Is the CCSD density matrix that of any state? Oxamide (C₂H₄N₂O₂) with N1–H2 at 1.2 Å, (8e, 8o)

The model geometry is planar C2h, with these bond lengths in Å: C1–N1, C2–N2 1.34; C1–O1, C2–O2 1.21; C1–C2 1.54; N1–H1, N2–H4 1.01; N1–H2, N2–H3 1.01. Angles: C2–C1–N1 112°, O1–C1–N1 126°, H1–N1–C1 117°, H2–N1–C1 122°. Dihedrals: N2–C2–C1–N1 180°, C2–C1–N1–H1 0°. From there N1–H2 is set to 1.2 Å, the pieces moving rigidly. H is the Coulomb Hamiltonian of 8 electrons in the 8 natural orbitals of a ¹A′ CASSCF/6-31G solution, with 19 inner orbitals (17 a′, 2 a″) kept full. This finite model is defined by its integrals in double precision, and its lower bounds say nothing about the continuum.

Orbitals (Cs labels; main atomic weights):
1 (a′): σ(N1–H1); N1 2p 42%, H1 1s 33%
2 (a′): σ(N1–H2); N1 2p 52%, H2 1s 36%
3 (a″): π(C–O, C–C); O2 2p 35%, O1 2p 28%, C2 2p 14%
4 (a″): mixed π; O1 2p 42%, O2 2p 34%
5 (a″): π*(C–N, C–O); C1 2p 25%, C2 2p 24%, O1 2p 18%
6 (a″): π*(C–O, C–C); C2 2p 31%, C1 2p 30%, O2 2p 11%, non-valence 10%
7 (a′): σ*(N1–H2); H2 1s 59%, N1 2p 27%
8 (a′): σ*(N1–H1); H1 1s 60%, N1 2p 25%

The determinant Φ with occupations |22220000⟩ lies at −336.5383 hartree. E is H's lowest singlet eigenvalue, in millihartree (mEh) from there, and −E will be called the correlation energy. Which positivity conditions do the CCSD moments break, and does that take the CCSD energy below E?

Energy bounds are rounded outwards (lower ones down, upper ones up), and the Hartree–Fock, MP2, CCSD and CCSD(T) energies towards E. The bounds' gaps, and the percentages that follow, come from the printed numbers.

⟨H⟩ is linear in the one- and two-electron density matrices (the moments), so its minimum under conditions that every state obeys is a lower bound, here certified in interval arithmetic. The minimizing moments are called the optimum. With annihilators a, occupations n = a†a and their total N, ⟨B†B⟩ ≥ 0 for any linear combination B of monomials aa (D), a†a† (Q) or a†a (G). For aaa (T1) or a†aa (T2), the three-electron terms cancel in ⟨B†B + BB†⟩ ≥ 0. The moments are spin-invariant, and obey the sum rules ⟨X(N − 8)⟩ = ⟨XS_z⟩ = 0 for X = 1 or a†a.

Full CI (900 ¹A′ functions) gives a state Ψ with the leading weights |22220000⟩ 0.915, |22111100⟩ 0.027, |20220020⟩ 0.013, |22202000⟩ 0.013, |22022000⟩ 0.010, |02220002⟩ 0.0058. Ψ proves E ≤ −109.190 and is numerically exact, so a lower bound's gap to that is its own slack. MP2, CCSD (iterated from the CISD amplitudes) and CCSD(T) are floating-point values for the same H, on the restricted Hartree–Fock solution that Φ relaxes to. Its HOMO–LUMO gap is 0.70 hartree. In mEh from Φ, it lies at −1.069, MP2 at −71.958, CCSD at −108.978 and CCSD(T) at −109.100.

The CCSD moments are symmetrized matrix elements between its left (Λ) and right states. They obey the sum rules and give its energy, but since the two states differ, squares need not be positive. Like the optima, they are uncertified. In this selection, n with no arrow counts both spins, and S is an orbital's spin.
rounded mean of | Ψ | CCSD | DQG+T1+T2 | DQG
n₁ | 1.983 | 1.983 | 1.982 | 1.981
n₂ | 1.968 | 1.968 | 1.968 | 1.967
n₃ | 1.941 | 1.940 | 1.941 | 1.940
n₄ | 1.934 | 1.935 | 1.934 | 1.933
n₅ | 0.077 | 0.077 | 0.077 | 0.079
n₆ | 0.048 | 0.048 | 0.048 | 0.048
n₇ | 0.032 | 0.032 | 0.032 | 0.033
n₈ | 0.018 | 0.018 | 0.018 | 0.019
a†₇↑a†₇↓a₂↓a₂↑ | −0.117 | −0.117 | −0.117 | −0.120
a†₅↑a†₅↓a₄↓a₄↑ | −0.113 | −0.112 | −0.113 | −0.119
a†₅↑a†₅↓a₃↓a₃↑ | −0.100 | −0.100 | −0.100 | −0.099
S₅·S₆ | −0.021 | −0.022 | −0.021 | −0.021
S₃·S₄ | −0.021 | −0.022 | −0.021 | −0.019

An eigenvalue is the least value of a condition's mean square over B with coefficients of norm 1. For the CCSD moments:
condition | eigenvalue | its operator B
D | −0.00014 | 0.99 a₆↓a₆↑ + …
Q | −0.00004 | 0.86 a†₃↑a†₃↓ − 0.22 a†₂↑a†₂↓ − 0.22 a†₁↑a†₂↓ + 0.22 a†₁↓a†₂↑ − 0.19 a†₃↑a†₄↓ + …
G | −0.00010 | 0.66 a†₃↑a₆↑ + 0.66 a†₃↓a₆↓ + 0.21 a†₂↑a₇↑ + 0.21 a†₂↓a₇↓ − 0.11 a†₄↑a₆↑ + …
T1 | above −10⁻⁵ | –
T2 | −0.00048 | 0.47 n₆↓a₅↑ + 0.30 n₅↓a₅↑ + 0.29 n₆↑a₅↑ − 0.26 a†₃↑a₆↑a₄↑ − 0.25 a†₃↓a₆↑a₄↓ + …

CCSD violates D, for example on orbitals 3 [π(C–O, C–C)], 4 [mixed π] and 6 [π*(C–O, C–C)]. Take B₁ = a₃↓a₃↑, B₂ = a₄↓a₄↑ and B₃ = a₆↓a₆↑.
rounded mean of | Ψ | CCSD
B₁†B₁ = n₃↑n₃↓ | 0.95603 | 0.95562
B₂†B₂ = n₄↑n₄↓ | 0.95287 | 0.95288
B₃†B₃ = n₆↑n₆↓ | 0.00973 | 0.00933
B₁†B₂ = a†₃↑a†₃↓a₄↓a₄↑ | 0.01586 | 0.01625
B₁†B₃ = a†₃↑a†₃↓a₆↓a₆↑ | −0.06607 | −0.06672
B₂†B₃ = a†₄↑a†₄↓a₆↓a₆↑ | −0.06892 | −0.06870
For B = B₁ + B₂ + 14B₃, the last column gives ⟨B†B⟩ = 0.95562 + 0.95288 + 196×0.00933 + 2×0.01625 − 28×0.06672 − 28×0.06870 = −0.02208, against 0.06798 in Ψ.

CCSD violates Q, for example on orbitals 1 [σ(N1–H1)], 2 [σ(N1–H2)], 7 [σ*(N1–H2)] and 8 [σ*(N1–H1)]. Take B₁ = a†₇↑a†₈↑ and B₂ = a†₁↑a†₂↑.
rounded mean of | Ψ | CCSD
B₁†B₁ = (1−n₇↑)(1−n₈↑) = 1 − n₇↑ − n₈↑ + n₇↑n₈↑ | 0.975524 | 0.975535
B₂†B₂ = (1−n₁↑)(1−n₂↑) = 1 − n₁↑ − n₂↑ + n₁↑n₂↑ | 0.000465 | 0.000303
B₁†B₂ = a₈↑a₇↑a†₁↑a†₂↑ = a†₁↑a†₂↑a₈↑a₇↑ | 0.017467 | 0.017316
In the last column the cross term's size exceeds the Cauchy–Schwarz limit √(0.975535×0.000303) = 0.017193. For B = B₁ − 53B₂, ⟨B†B⟩ = 0.975535 + 2809×0.000303 − 106×0.017316 = −0.008834, against 0.430207 in Ψ.

CCSD violates G, for example on orbitals 3 [π(C–O, C–C)], 4 [mixed π], 5 [π*(C–N, C–O)] and 6 [π*(C–O, C–C)]. Take B₁ = a†₆↑a₄↓, B₂ = a†₅↑a₃↓ and B₃ = a†₄↑a₆↓.
rounded mean of | Ψ | CCSD
B₁†B₁ = n₄↓(1−n₆↑) = n₄↓ − n₄↓n₆↑ | 0.955418 | 0.955279
B₂†B₂ = n₃↓(1−n₅↑) = n₃↓ − n₃↓n₅↑ | 0.949632 | 0.949409
B₃†B₃ = (1−n₄↑)n₆↓ = n₆↓ − n₄↑n₆↓ | 0.012417 | 0.011872
B₁†B₂ = a†₄↓a₆↑a†₅↑a₃↓ = −a†₄↓a†₅↑a₆↑a₃↓ | −0.014022 | −0.014406
B₁†B₃ = a†₄↓a₆↑a†₄↑a₆↓ = −a†₄↑a†₄↓a₆↓a₆↑ | 0.068920 | 0.068697
B₂†B₃ = a†₃↓a₅↑a†₄↑a₆↓ = a†₃↓a†₄↑a₆↓a₅↑ | −0.082389 | −0.082176
For B = 5B₁ − 6B₂ − 70B₃, the last column gives ⟨B†B⟩ = 25×0.955279 + 36×0.949409 + 4900×0.011872 + 60×0.014406 − 700×0.068697 − 840×0.082176 = −0.017881, against 2.306062 in Ψ.

The lower bounds L are:
conditions | L | gap over −E | seconds
DQ | −380.319 | 248% | 0.4
DQG | −111.972 | 2.5% | 0.7
DQG+T1 | −109.867 | 0.62% | 1.4
DQG+T1+T2 | −109.242 | 0.048% | 9.2
Each comes with an identity ⟨H⟩ − L = a sum of squares, which holds for any moments that obey the sum rules. Split by condition, the certificates found give, in mEh:
certificate | moments | D | Q | G | T1 | T2 | rounding | ⟨H⟩ − L
DQ | Ψ | 151.148 | 119.979 | – | – | – | 0.002 | 271.129
DQ | CCSD | 151.451 | 119.890 | – | – | – | 0.000 | 271.341
DQG | Ψ | 0.398 | 0.223 | 2.161 | – | – | 0.000 | 2.782
DQG | CCSD | 0.404 | 0.236 | 2.355 | – | – | −0.001 | 2.994
DQG+T1 | Ψ | 0.011 | 0.011 | 0.378 | 0.275 | – | 0.002 | 0.677
DQG+T1 | CCSD | 0.007 | 0.008 | 0.576 | 0.297 | – | 0.001 | 0.889
DQG+T1+T2 | Ψ | 0.000 | 0.000 | 0.030 | 0.000 | 0.020 | 0.002 | 0.052
DQG+T1+T2 | CCSD | 0.003 | 0.001 | 0.098 | 0.002 | 0.160 | 0.000 | 0.264

CCSD is at least 0.212 mEh above E (about 0.19% of −E), although no state has its moments. CCSD(T) is at least 0.090 mEh above E (about 0.082% of −E). MP2 is at least 37.232 mEh above E (about 34% of −E).